BN¹¹⁺ at a bond length of 0.3: a two-sided bound from Temple's inequality, and the terms that raise the lower bound

An electron moves around two fixed nuclei on the z axis: A, of charge 7, at z = −0.15, and B, of charge 5, at z = 0.15. Its distances are a from A and b from B. E is the ground-state energy. In atomic units, without the constant Coulomb energy between A and B,
  H = −∇²/2 + V, with V = −7/a − 5/b.
The task is to bound E from both sides, without a basis set. Proved bounds are rounded outwards at each step, starting from unrounded values. The window and the final percentages come from the printed energies, and a number after “at most” is rounded up.

Use the prolate spheroidal coordinates λ = 10(a + b)/3 and μ = 10(a − b)/3, and let p = λ² − μ², so that λ ≥ 1, −1 ≤ μ ≤ 1 and V = 40μ/(3p) − 80λ/p. The lowest state is unique and has no nodes, so it is a function of λ and μ. With Δ = ∇²,
  |∇λ|² = 400(λ² − 1)/(9p), |∇μ|² = 400(1 − μ²)/(9p), ∇λ·∇μ = 0, Δλ = 800λ/(9p), Δμ = −800μ/(9p).

Let E₁ be the next level among states of this form, or the start of their continuum if there is none. On these states (H − E)(H − E₁) ≥ 0, as no level lies between. For a trial state with mean ⟨H⟩ < E₁ and variance σ² = ⟨H²⟩ − ⟨H⟩², that gives
  ⟨H⟩ − σ²/(E₁ − ⟨H⟩) ≤ E ≤ ⟨H⟩ (Temple's inequality).
E₁ may be replaced by a proved lower bound that is still above ⟨H⟩, but not by a variational estimate, which is too high. So first bound E₁ from below.

Give the nuclei shares κ₁ and κ₂ of the kinetic energy, with κ₁ + κ₂ = 1. The two parts are hydrogen-like, with levels −49/(2κ₁n²) and −25/(2κ₂n²) for n ≥ 1. At the best split, these add up to −(7/n₁ + 5/n₂)²/2. By Weyl's inequality, n₁ = n₂ = 1 bounds the lowest level, and n₁ = 2, n₂ = 1 the second. This proves E₁ ≥ −36.125.

That argument ignores how much the two nuclei's lowest orbitals overlap. The Birman–Schwinger principle uses it. Let T = (k² − ∇²)/2. The eigenvalues of T⁻¹(1/a) are 1/(kn) for n ≥ 1, and the largest belongs to the Sturmian exp(−ka). So in the inner product ⟨f|T|g⟩,
  kT⁻¹(7/a + 5/b) ≤ 6 + (7Π₁ + 5Π₂)/2,
where Π₁ and Π₂ project on the two nuclei's Sturmians. Their overlap is O = (1 + w) exp(−w), with w = 0.3k, so the second largest eigenvalue of 7Π₁ + 5Π₂ is Λ = 6 − √(1 + 35O²). At most one level lies below −k²/2 if 6 + Λ/2 ≤ k. Iterate, working from unrounded values and rounding k up:
  k | O | Λ | 6 + Λ/2
  8.5 | 0.2772 | 4.0793 | 8.0396
  8.04 | 0.3058 | 3.9327 | 7.9663
  7.97 | 0.3104 | 3.9090 | 7.9545
  7.96 | 0.3111 | 3.9056 | 7.9528
The condition holds at k = 7.96, which proves E₁ ≥ −31.7.

The better of these is E₁ ≥ −31.7. Now take ψ = P exp(−S). For any function g,
  H(g exp(−S)) = (Wg + ∇S·∇g − Δg/2) exp(−S), with W = V + ΔS/2 − |∇S|²/2.
The variance is the mean square of Hψ/ψ − ⟨H⟩, the deviation of the local energy. Each round shows how much of it lies in a few regions, but chooses its term by scanning a fixed list of 18 terms for P and 3 for S. A constant in a denominator is tried at two values, and the better is used. Terms are ranked by the lower bound that they give. The best term, one of the next four, the one with the lowest ⟨H⟩ and a few drawn at random are shortlisted and optimized more thoroughly, and the best of them is kept. A large variational calculation, which is no part of the proof, is done first to set the regions and the constants, to measure gains and to judge when to stop.
The tables below are only computed. Those of the shortlists use unrounded values, and leave out near-ties with the best. For each state that is kept, P is optimized again after S is rounded, and ⟨H⟩ and σ² are enclosed by quadrature with rigorous error bounds.

Start with S = 1.2λ + 0.9μ and P = 1. The local energy is
  W = −32(λ² − 1)/p − 18(1 − μ²)/p − 80λ/(3p) − 80μ/(3p),
so its mean and variance follow from those of its terms, which are shown rounded:
  term | mean | covariances with the terms so far
  (λ² − 1)/p | 0.67973 | 0.064744
  (1 − μ²)/p | 0.32027 | −0.064744, 0.064744
  λ/p | 0.81567 | −0.05525, 0.05525, 0.31657
  μ/p | −0.28825 | 0.01322, −0.01322, −0.26897, 0.32304
Then ⟨H⟩ ≈ −41.581 and σ² ≤ 53.7. Temple's correction is at most 53.7/9.88 ≤ 5.44, which proves −47.03 ≤ E ≤ −41.58.

Round 1. Of five regions, which may overlap, those with the most variance are:
  region | probability | share of σ² | mean deviation there
  a < 0.08 | 11% | 3% | 2.5
  b < 0.12 | 2% | 81% | −32
  μ > 0.7 | 2% | 67% | −28
With S = αλ + βμ, some shortlisted terms for P have these values of ∇S·∇g − Δg/2:
  g = μ⁴: (800(5μ⁴ − 3μ²) + 1600β(μ³ − μ⁵))/(9p)
  g = λμ²: (400λ(2μ² − 1) + 800βλ(μ − μ³) + 400αμ²(λ² − 1))/(9p)
  g = μ⁵: (2000(3μ⁵ − 2μ³) + 2000β(μ⁴ − μ⁶))/(9p)
  g = μ²: (400(3μ² − 1) + 800β(μ − μ³))/(9p)
With all the parameters optimized again for each shortlisted term:
  term | its coefficient | ⟨H⟩ | σ² | lower bound
  μ⁴ in S | −0.12 | −42.5301 | 32.4 | −45.52
  μ⁴ in P | 0.15 | −42.5584 | 30.4 | −45.36
  λμ² in P | 0.30 | −42.6174 | 15.0 | −43.99
  μ⁵ in P | no gain (meaning under about 1% of what is left to gain)
  μ² in P | 0.34 | −42.7374 | 2.31 | −42.946
Keep μ² in P. Rounded, S = 1.26λ + 0.34μ and P = 1 + 0.34μ².
Then ⟨H⟩ ≈ −42.7368 and σ² ≤ 2.34. Temple's correction is at most 2.34/11.0 ≤ 0.213, which proves −42.950 ≤ E ≤ −42.736.

Round 2. Of five regions, which may overlap, those with the most variance are:
  region | probability | share of σ² | mean deviation there
  b < 0.12 | 8% | 53% | 1.8
  λ > 2.66 | 8% | 11% | 1.7
  μ > 0.7 | 8% | 25% | within ±0.05
With S = αλ + βμ, some shortlisted terms for P have these values of ∇S·∇g − Δg/2:
  g = λ²μ²: (400(μ² − λ²) + 800α(λ³μ² − λμ²) + 800β(λ²μ − λ²μ³))/(9p)
  g = μ: (400β(1 − μ²) + 400μ)/(9p)
With all the parameters optimized again for each shortlisted term:
  term | its coefficient | ⟨H⟩ | σ² | lower bound
  λ²μ² in P | −0.0096 | −42.7367 | 2.21 | −42.937
  μ³ in S | −0.026 | −42.7519 | 1.45 | −42.884
  μ in P | −0.14 | −42.7525 | 1.29 | −42.869
Keep μ in P. Rounded, S = 1.26λ + 0.27μ and P = 1 + 0.35μ² − 0.13μ.
Then ⟨H⟩ ≈ −42.7541 and σ² ≤ 1.30. Temple's correction is at most 1.30/11.0 ≤ 0.119, which proves −42.874 ≤ E ≤ −42.754.

Round 3. Of five regions, which may overlap, those with the most variance are:
  region | probability | share of σ² | mean deviation there
  a < 0.08 | 9% | 26% | 0.2
  b < 0.12 | 7% | 29% | 0.6
  μ > 0.7 | 7% | 21% | −0.1
With S = αλ + βμ, some shortlisted terms for P have these values of ∇S·∇g − Δg/2:
  g = 1/λ: (400/λ³ + 400α/λ² − 400α)/(9p)
  g = μ²/λ: (−400/λ + 400μ²/λ³ + 400αμ²/λ² + 800βμ/λ + 1200μ²/λ − 400αμ² − 800βμ³/λ)/(9p)
  g = λμ: (400αμ(λ² − 1) + 400βλ(1 − μ²))/(9p)
With all the parameters optimized again for each shortlisted term:
  term | its coefficient | ⟨H⟩ | σ² | lower bound
  1/λ in P | −0.073 | −42.7627 | 0.744 | −42.830
  λμ² in P | no gain
  μ²/λ in P | −0.028 | −42.7550 | 1.20 | −42.864
  λμ in P | no gain
  μ⁴ in P | 0.030 | −42.7521 | 0.761 | −42.821
Keep μ⁴ in P, although 1/λ in P gives a lower ⟨H⟩. Rounded, S = 1.254λ + 0.25μ and P = 1 + 0.32μ² − 0.16μ + 0.03μ⁴.
Then ⟨H⟩ ≈ −42.75177 and σ² ≤ 0.766. Temple's correction is at most 0.766/11.0 ≤ 0.0697, which proves −42.8215 ≤ E ≤ −42.7517.

Round 4. Of five regions, which may overlap, those with the most variance are:
  region | probability | share of σ² | mean deviation there
  a < 0.08 | 9% | 16% | −0.3
  λ > 2.66 | 8% | 44% | 1.9
  μ < −0.9 | 9% | 19% | −0.2
With S = αλ + βμ, some shortlisted terms for P have these values of ∇S·∇g − Δg/2:
  g = λ³: (1200(λ − 2λ³) + 1200α(λ⁴ − λ²))/(9p)
  g = 1/(5 + λ − μ): (400(λ + μ)/(5 + λ − μ)² + 400α(1 − λ²)/(5 + λ − μ)² + 400β(1 − μ²)/(5 + λ − μ)² + 400(μ² − λ²)/(5 + λ − μ)³)/(9p)
  g = 1/λ²: (1200/λ⁴ + 800α/λ³ − 400/λ² − 800α/λ)/(9p)
With all the parameters optimized again for each shortlisted term:
  term | its coefficient | ⟨H⟩ | σ² | lower bound
  λ³ in P | −0.0029 | −42.76275 | 0.296 | −42.7895
  λμ² in P | 0.012 | −42.75267 | 0.740 | −42.8196
  1/(5 + λ − μ) in P | −1.5 | −42.75108 | 0.658 | −42.8107
  1/λ in P | −0.078 | −42.76368 | 0.140 | −42.7763
  1/λ² in P | −0.036 | −42.76310 | 0.177 | −42.7791
Keep 1/λ in P. Rounded, S = 1.296λ + 0.25μ and P = 1 + 0.3μ² − 0.14μ + 0.029μ⁴ − 0.079/λ.
Then ⟨H⟩ ≈ −42.76342 and σ² ≤ 0.146. Temple's correction is at most 0.146/11.0 ≤ 0.0133, which proves −42.7768 ≤ E ≤ −42.7634.

Round 5. Of five regions, which may overlap, those with the most variance are:
  region | probability | share of σ² | mean deviation there
  a < 0.08 | 9% | 10% | −0.13
  λ > 2.66 | 8% | 34% | 0.70
  μ < −0.9 | 9% | 24% | −0.35
With S = αλ + βμ, some shortlisted terms for P have these values of ∇S·∇g − Δg/2:
  g = λ²: (400(1 − 3λ²) + 800α(λ³ − λ))/(9p)
  g = λμ⁴: (1200λ(3μ⁴ − 2μ²) + 1600βλ(μ³ − μ⁵) + 400αμ⁴(λ² − 1))/(9p)
With all the parameters optimized again for each shortlisted term:
  term | its coefficient | ⟨H⟩ | σ² | lower bound
  μ⁵ in P | 0.0038 | −42.763876 | 0.133 | −42.77591
  λ² in P | −0.010 | −42.766004 | 0.0302 | −42.76873
  λμ² in P | 0.017 | −42.764380 | 0.101 | −42.77351
  1/λ² in P | 0.022 | −42.763700 | 0.134 | −42.77584
  λμ⁴ in P | 0.012 | −42.764305 | 0.110 | −42.77420
Keep λ² in P. Rounded, S = 1.257λ + 0.25μ and P = 1 + 0.303μ² − 0.15μ + 0.0304μ⁴ − 0.052/λ − 0.0104λ².
Then ⟨H⟩ ≈ −42.765976 and σ² ≤ 0.0310. Temple's correction is at most 0.0310/11.0 ≤ 0.00282, which proves −42.76880 ≤ E ≤ −42.76597.
Only five rounds were planned, so stop here.

The window is 0.0028 wide, at most 6.7×10⁻⁵ of the binding energy below the continuum at 0. The large variational calculation gives E ≈ −42.76640 and E₁ ≤ −22.8 (computed). So 85% of the window lies below E, and a better bound on E₁ could cut Temple's correction by at most 45%.